Diffusion coefficient of a generalized exclusion process with up to 3 particles a site

Each site of an infinite chain holds 0 to 3 particles. Strings of adjacent sites change at these rates:
10 ⇌ 01: 1 both ways
11 ⇌ 02: 1 both ways
12 ⇌ 03: 1/2 forward, 1 back
20 ⇌ 11: 1 both ways
21 ⇌ 12: 1 both ways
22 ⇌ 13: 1 forward, 2 back
30 ⇌ 21: 1 forward, 1/2 back
31 ⇌ 22: 2 forward, 1 back
32 ⇌ 23: 2 both ways
In equilibrium the sites are independent, and 0, 1, 2, 3 have probabilities 54/79, 18/79, 6/79, 1/79. Particles are conserved, so there is no gap: if nothing else is conserved, hydrodynamics predicts that a wave of small wave number k relaxes at the rate Dk². Bound the Green–Kubo coefficient D.

Bounds are rounded outwards (lower ones down, upper ones up). Percentages come from the printed bounds, and the one after “at least” is rounded down.

The density is 33/79, and the particle number's variance per site is χ = 2940/6241. By the Varadhan–Spohn formula, Dχ is the infimum of ΣPc(d + δG)². The sum is over the forward moves, of probability P, rate c and particle displacement d, and δG is the change in any weighted count G of local patterns. G = 0 gives Dχ ≤ (972/6241) + (324/6241) + (108/6241)(1/2) + (324/6241) + (108/6241) + (36/6241) + (54/6241) + (18/6241)(2) + (6/6241)(2) = 1920/6241, so D ≤ 32/49.

Upper bounds. Let N count a pattern, with * for any site. Scaling one count optimally removes b²/A, where b = ΣPc·d·δG and A = ΣPc·δG². For G = N(13) − N(31), the flux Pc splits by (d, δG) as (1, −2): 0.00010259, (1, −1): 0.0063330, (1, 0): 0.28703, (1, 1): 0.014155, (1, 2): 0.000024955. The distinct gains from a pattern of up to 2 sites that contains no 0, alone or less its mirror image:
G | b | A | D ≤
N(12) | 0.006024 | 0.05728 | 0.6518
N(13) | 0.003833 | 0.01316 | 0.6507
N(23) | 0.001424 | 0.003972 | 0.6520
N(12) − N(21) | 0.01205 | 0.1192 | 0.6505
N(13) − N(31) | 0.007667 | 0.02100 | 0.6472
N(23) − N(32) | 0.002848 | 0.01113 | 0.6516
Together, N(13) − N(31), N(23) − N(32) and N(12) − N(21) have A = [[0.02100,−0.004478,−0.005227], [−0.004478,0.01113,0.004278], [−0.005227,0.004278,0.1192]] and b = (0.007667, 0.002848, 0.01205). The weights −A⁻¹b = (−0.479, −0.407, −0.107) remove b·A⁻¹b, and give D ≤ 0.6401.

Lower bounds. Take other reversible rates a, of either sign, on the same moves, such that forward minus backward rates in a window equal h(window less its last site) − h(window less its first). Then ΣPa·δG = 0 for every G, and Cauchy–Schwarz gives Dχ ≥ (ΣPad)²/Σ(Pa²/c).
With each rule padded to 2 sites, take a = 8 for 10→01, 9 for 11→02, 6 for 12→03, 9 for 20→11, 7 for 21→12, 2 for 22→13, 12 for 30→21, 4 for 31→22, 3 for 32→23. Then h = 8[1] + 9[2] + 12[3], where brackets test a pattern. So Dχ ≥ (15822/6241)²/(135855/6241), and D ≥ 0.6267.

Optimizing over all patterns, or all such rates, within a window:
sites | independent choices of a | D ≥ | D ≤ | seconds
2 | 3 | 0.6269 | 0.6401 | 0.01
3 | 3 | 0.6269 | 0.63938 | 0.07
4 | 24 | 0.63843 | 0.63929 | 1
5 | 78 | 0.63863 | – | 1

So 0.63863 ≤ D ≤ 0.63929, a width of 0.10% of the upper bound. The uncorrelated estimate G = 0 is too high by at least 2.1%. With the same rates at other densities (a on 4 sites, G on 3):
density | bound from G = 0 | D ≥ | D ≤
1569/40879 | 0.9318 | 0.9315 | 0.9316
201/1639 | 0.8249 | 0.8230 | 0.8232
9/7 | 0.6154 | 0.5649 | 0.5698
123/53 | 1.020 | 0.9833 | 0.9889